Anticommuting sets for a compass model in a field on a triangle

Each site has a spin ½ with Pauli matrices X, Y, Z, and a string is a product of these. Enclose the lowest eigenvalue E₀ of
  (a) H = −3Z₁Z₂ − 3X₁X₃ − 3Y₂Y₃ − Z₁ − Z₂ − Z₃
  (b) H = −4Z₁Z₂ − 4Y₁Y₃ − 4X₂X₃ − X₁ − X₂ − X₃ − 2Z₁ − 2Z₂ − 2Z₃
  (c) H = 4Y₁Y₂ + 4Z₁Z₃ + 4X₂X₃ − Y₁ − Y₂ − Y₃

Bounds are rounded outwards (lower ones down, upper ones up). Percentages come from the rounded numbers as printed.

(a) Giving each term its own lowest eigenvalue, E₀ ≥ −12. These terms anticommute:
  Z₁Z₂ with X₁X₃, Y₂Y₃
  X₁X₃ with Y₂Y₃, Z₁, Z₃
  Y₂Y₃ with Z₂, Z₃
A sum Σ aP of mutually anticommuting strings squares to Σ a², so it is at least −√(Σ a²). Splitting the terms into such groups,
  −3Z₁Z₂ − 3X₁X₃ − 3Y₂Y₃ ≥ −√(9 + 9 + 9) = −3√3
  −Z₁ − Z₂ − Z₃ ≥ −3 (term by term)
and E₀ ≥ −3 − 3√3 ≥ −8.1962.

Putting a = ⟨P⟩ gives Σ⟨P⟩² ≤ 1 on any such set. These inequalities can be added with weights, even where the sets overlap. The weighted sets
  2 × {X₁X₃, Z₁}
  7 × {Z₁Z₂, X₁X₃, Y₂Y₃}
  2 × {X₁X₃, Y₂Y₃, Z₃}
  2 × {Y₂Y₃, Z₂}
add up to 7⟨Z₁Z₂⟩² + 11⟨X₁X₃⟩² + 11⟨Y₂Y₃⟩² + 2⟨Z₁⟩² + 2⟨Z₂⟩² + 2⟨Z₃⟩² ≤ 13. By Cauchy–Schwarz, with each squared coupling divided by its coefficient in that sum,
  ⟨H⟩² ≤ 13·(9/7 + 9/11 + 9/11 + 1/2 + 1/2 + 1/2) = 8853/154,
so E₀ ≥ −7.5821.

For an upper bound, take the state (unnormalized, with Z = 1 on ↑):
  4|↑↑↑⟩ − |↑↓↓⟩ + |↓↑↓⟩ on sites 1, 2 and 3, with ⟨Z₁⟩ = ⟨Z₂⟩ = 8/9, ⟨Z₃⟩ = ⟨Z₁Z₂⟩ = 7/9, ⟨X₁X₃⟩ = ⟨Y₂Y₃⟩ = 4/9
This gives ⟨H⟩ = −3·(7/9) − 3·(4/9) − 3·(4/9) − 8/9 − 8/9 − 7/9 = −68/9 ≤ −7.5555.

Hence −7.5821 ≤ E₀ ≤ −7.5555, a gap of 0.35% of the trial energy's depth below the spectrum's mean (at 0). Numerically (uncertified) E₀ ≈ −7.5574, so the lower bound has 93% of the slack. In the numerical ground state the sets have Σ⟨P⟩² ≈ 0.99, 1.00, 1.00, 0.99. Equality in the bound would need, among other things, ⟨Z₃⟩ ≈ 0.86, where that state has 0.76.

(b) Term by term, E₀ ≥ −21. These terms anticommute:
  Z₁Z₂ with Y₁Y₃, X₂X₃, X₁, X₂
  Y₁Y₃ with X₂X₃, X₁, X₃, Z₁, Z₃
  X₂X₃ with Z₂, Z₃
  X₁ with Z₁
  X₂ with Z₂
  X₃ with Z₃
Grouping the terms,
  −X₁ − 2Z₁ ≥ −√(1 + 4) = −√5
  −X₂ − 2Z₂ ≥ −√(1 + 4) = −√5
  −4Z₁Z₂ − 4X₂X₃ − 4Y₁Y₃ ≥ −√(16 + 16 + 16) = −4√3
  −X₃ − 2Z₃ ≥ −√(1 + 4) = −√5
and E₀ ≥ −4√3 − 3√5 ≥ −13.6365.

The weighted sets
  2 × {X₂, Z₂}
  1 × {X₂X₃, Z₂}
  6 × {Z₁Z₂, Y₁Y₃, X₂X₃}
  3 × {Y₁Y₃, X₁, Z₁}
  2 × {Y₁Y₃, X₃, Z₃}
  1 × {Y₁Y₃, X₂X₃, Z₃}
add up to 6⟨Z₁Z₂⟩² + 12⟨Y₁Y₃⟩² + 8⟨X₂X₃⟩² + 3⟨X₁⟩² + 2⟨X₂⟩² + 2⟨X₃⟩² + 3⟨Z₁⟩² + 3⟨Z₂⟩² + 3⟨Z₃⟩² ≤ 15. By Cauchy–Schwarz,
  ⟨H⟩² ≤ 15·(16/6 + 16/12 + 16/8 + 1/3 + 1/2 + 1/2 + 4/3 + 4/3 + 4/3) = 170,
so E₀ ≥ −√170 ≥ −13.0385.

For an upper bound, take the state:
  5|↑↑↑⟩ + 2|↑↑↓⟩ + |↑↓↑⟩ + |↑↓↓⟩ + |↓↑↑⟩ − |↓↑↓⟩ on sites 1, 2 and 3, with ⟨X₁⟩ = 2/11, ⟨Z₁⟩ = ⟨Z₂⟩ = 29/33, ⟨X₂⟩ = ⟨Y₁Y₃⟩ = ⟨X₂X₃⟩ = 14/33, ⟨X₃⟩ = 20/33, ⟨Z₃⟩ = 7/11, ⟨Z₁Z₂⟩ = 25/33
This gives ⟨H⟩ = −4·(25/33) − 4·(14/33) − 4·(14/33) − 2/11 − 14/33 − 20/33 − 2·(29/33) − 2·(29/33) − 2·(7/11) = −410/33 ≤ −12.4242.

Hence −13.0385 ≤ E₀ ≤ −12.4242, a gap of 4.9% of the trial energy's depth below the spectrum's mean (at 0). Numerically E₀ ≈ −12.5070, so the lower bound has 87% of the slack. In the ground state the sets have Σ⟨P⟩² ≈ 0.91, 0.93, 0.96, 1.00, 0.93, 0.77. Equality in the bound would need, among other things, ⟨Z₃⟩ ≈ 0.77, ⟨X₂X₃⟩ ≈ 0.58 and ⟨X₁⟩ ≈ 0.38, where that state has 0.61, 0.50 and 0.18.

(c) Term by term, E₀ ≥ −15. These terms anticommute:
  Y₁Y₂ with Z₁Z₃, X₂X₃
  Z₁Z₃ with X₂X₃, Y₁, Y₃
  X₂X₃ with Y₂, Y₃
Grouping the terms,
  4Y₁Y₂ + 4X₂X₃ + 4Z₁Z₃ ≥ −√(16 + 16 + 16) = −4√3
  −Y₁ − Y₂ − Y₃ ≥ −3 (term by term)
and E₀ ≥ −3 − 4√3 ≥ −9.9283.

The weighted sets
  1 × {X₂X₃, Y₂}
  5 × {Y₁Y₂, Z₁Z₃, X₂X₃}
  1 × {Z₁Z₃, Y₁}
  1 × {Z₁Z₃, X₂X₃, Y₃}
add up to 5⟨Y₁Y₂⟩² + 7⟨Z₁Z₃⟩² + 7⟨X₂X₃⟩² + ⟨Y₁⟩² + ⟨Y₂⟩² + ⟨Y₃⟩² ≤ 8. By Cauchy–Schwarz,
  ⟨H⟩² ≤ 8·(16/5 + 16/7 + 16/7 + 1 + 1 + 1) = 3016/35,
so E₀ ≥ −9.2829.

For an upper bound, take the state:
  2|↑↑↑⟩ + 4i|↑↑↓⟩ − i|↑↓↑⟩ − |↑↓↓⟩ − i|↓↑↑⟩ − |↓↑↓⟩ + 4|↓↓↑⟩ + 2i|↓↓↓⟩ on sites 1, 2 and 3, with ⟨Y₁⟩ = ⟨Y₂⟩ = 2/11, ⟨Y₃⟩ = 7/11, ⟨Y₁Y₂⟩ = −7/11, ⟨Z₁Z₃⟩ = ⟨X₂X₃⟩ = −6/11
This gives ⟨H⟩ = 4·(−7/11) + 4·(−6/11) + 4·(−6/11) − 2/11 − 2/11 − 7/11 = −87/11 ≤ −7.9090.

Hence −9.2829 ≤ E₀ ≤ −7.9090, a gap of 17% of the trial energy's depth below the spectrum's mean (at 0). Numerically E₀ ≈ −7.9282, so the lower bound has 99% of the slack. In the ground state the sets have Σ⟨P⟩² ≈ 0.38, 1.00, 0.38, 1.00. Equality in the bound would need, among other things, ⟨Y₁⟩ ≈ 0.86, ⟨Y₂⟩ ≈ 0.86 and ⟨Y₁Y₂⟩ ≈ −0.69, where that state has 0.21, 0.21 and −0.58.